Is there a gap in a qutrit chain with the moves 01 ↔ 10, 02 ↔ 11 and 12 ↔ 21?

Each site of an infinite chain has the states |0⟩, |1⟩, |2⟩, and H = Σhᵢ, where hᵢ acts on 2 consecutive sites as P₁ + P₂ + P₃ + P₄, with orthogonal projectors on
P₁: 2|01⟩ − |10⟩
P₂: |02⟩ − |11⟩
P₃: |12⟩ − 2|21⟩
P₄: |22⟩
Bound Δ, the infimum of the positive spectrum over all finite defects and domain walls between zero-energy states.

All bounds are rounded outwards (lower ones down, upper ones up). The percentage width comes from the printed bounds, as does the percentage after “at least”, which is rounded down.

The moves conserve the count N(1) + 2N(2). Up to period 3, the repeating pattern on which no term acts is 0.

Upper bounds. H maps a finite defect in such patterns only to other shapes and positions of it, and any positive level among these is at least Δ (z is the Bloch phase per step, tried at ±1). A search of hundreds of defects for low levels gave these examples:
- …000 1 000… only hops, in steps of 1. On it 5H = 5 − 2z − 2z⁻¹. At z = 1 this is 1/5.
- …000 2 000… reaches more than 1000 shapes. Keeping 3, 10, 40, 200, 1000 of them, always adding the narrowest neighbour (widths up to 3, 10, 40, 200, 1000), and minimizing ⟨H²⟩/⟨H⟩, which ignores zero modes, gives Δ ≤ 0.293, 0.196, 0.196, 0.196, 0.196, the last at z = 1.

On 3 sites, h₁+h₂ splits the strings on which it acts into connected classes:
001 010 100 (and 1 more with this spectrum): [[4,−2,0], [−2,5,−2], [0,−2,1]]/5, eigenvalues 0, 3/5, 7/5
002 011 020 101 110: [[5,−5,0,0,0], [−5,13,0,−4,0], [0,0,5,0,−5], [0,−4,0,10,−4], [0,0,−5,−4,7]]/10, characteristic polynomial x(50x⁴ − 200x³ + 267x² − 134x + 19), eigenvalues 0, 0.230, 0.740, 1.26, 1.77
012 021 102 111: [[10,−4,−4,0], [−4,13,0,−5], [−4,0,7,−5], [0,−5,−5,10]]/10, characteristic polynomial (x − 1)²(100x² − 200x + 9), eigenvalues (10 − √91)/10, 1 (×2), (10 + √91)/10
022 112 121 202 211: [[15,−5,0,0,0], [−5,7,−4,0,0], [0,−4,10,0,−4], [0,0,0,5,−5], [0,0,−4,−5,13]]/10, characteristic polynomial (x − 1)(25x⁴ − 100x³ + 121x² − 42x + 4), eigenvalues 0.159, 0.328, 1, 1.67, …
122 212 221: [[6,−2,0], [−2,5,−2], [0,−2,9]]/5, eigenvalues 3/5, 7/5, 2
220: 1
222: 2

Lower bounds. Let εₘ be the least nonzero level of m consecutive terms with open ends. Terms more than 1 apart commute, so their products are ≥ 0, and ‖h‖ ≤ 1. Squaring the block and adding its translates, as Knabe did, then gives Δ ≥ (mεₘ − 1)/(m − 1), which no length below makes positive. More flexibly, a semidefinite program makes Σᵢⱼhᵢhⱼ/(m − |i − j|) − γΣhᵢ/m + Y⊗1 − 1⊗Y ≥ 0 on the block, where Y acts on the excited states of m − 1 terms, within each class of strings that they connect. Over all translates Y cancels and only distant products are missing, so H² ≥ γH and Δ ≥ γ.
m | largest matrix | εₘ ≥ | in the class of | unknowns in Y | γ | seconds
2 | 5 | 0.0460 | 012 | 4 | fails (≈ −0.69) | 0.03
3 | 12 | 0.0420 | 0012 | 49 | 0.115 | 0.09
4 | 30 | 0.0407 | 00012 | 362 | 0.165 | 0.3
5 | 76 | 0.0404 | 000012 | 2611 | 0.180 | 5
6 | 196 | 0.0403 | 0000012 | – | not run | 0.3

What mattered at m = 4. Each version of that inequality is limited by a worst block state (uncertified), whose products at distance 0, 1, … add up to about the best γ, in units of its energy. With Y = 0 it has 44, 51, 5, <1% of its energy on successive terms, whereas Y forces equal shares.
version | % of its energy in the leading parts of h | products by distance | γ
Y = 0 | P₂: 47, P₃: 34, P₁: 19 | 1.000, −1.299, 0.037, 0.001 | none
no products beyond distance 1 | P₁: 73, P₂: 27, the rest: <1 | 1.000, −1.016 | none
full | P₁: 79, P₂: 21, the rest: <1 | 1.000, −0.846, 0.006, 0.005 | 0.165

So 0.180 ≤ Δ ≤ 0.196, a width of 8.2% of the upper bound. The level ε₆ ≤ 0.0404, with 44, 51, 4, 1, <1, ≈0% of its energy on successive terms, lies at least 77% below Δ: the ends put it inside the bulk gap.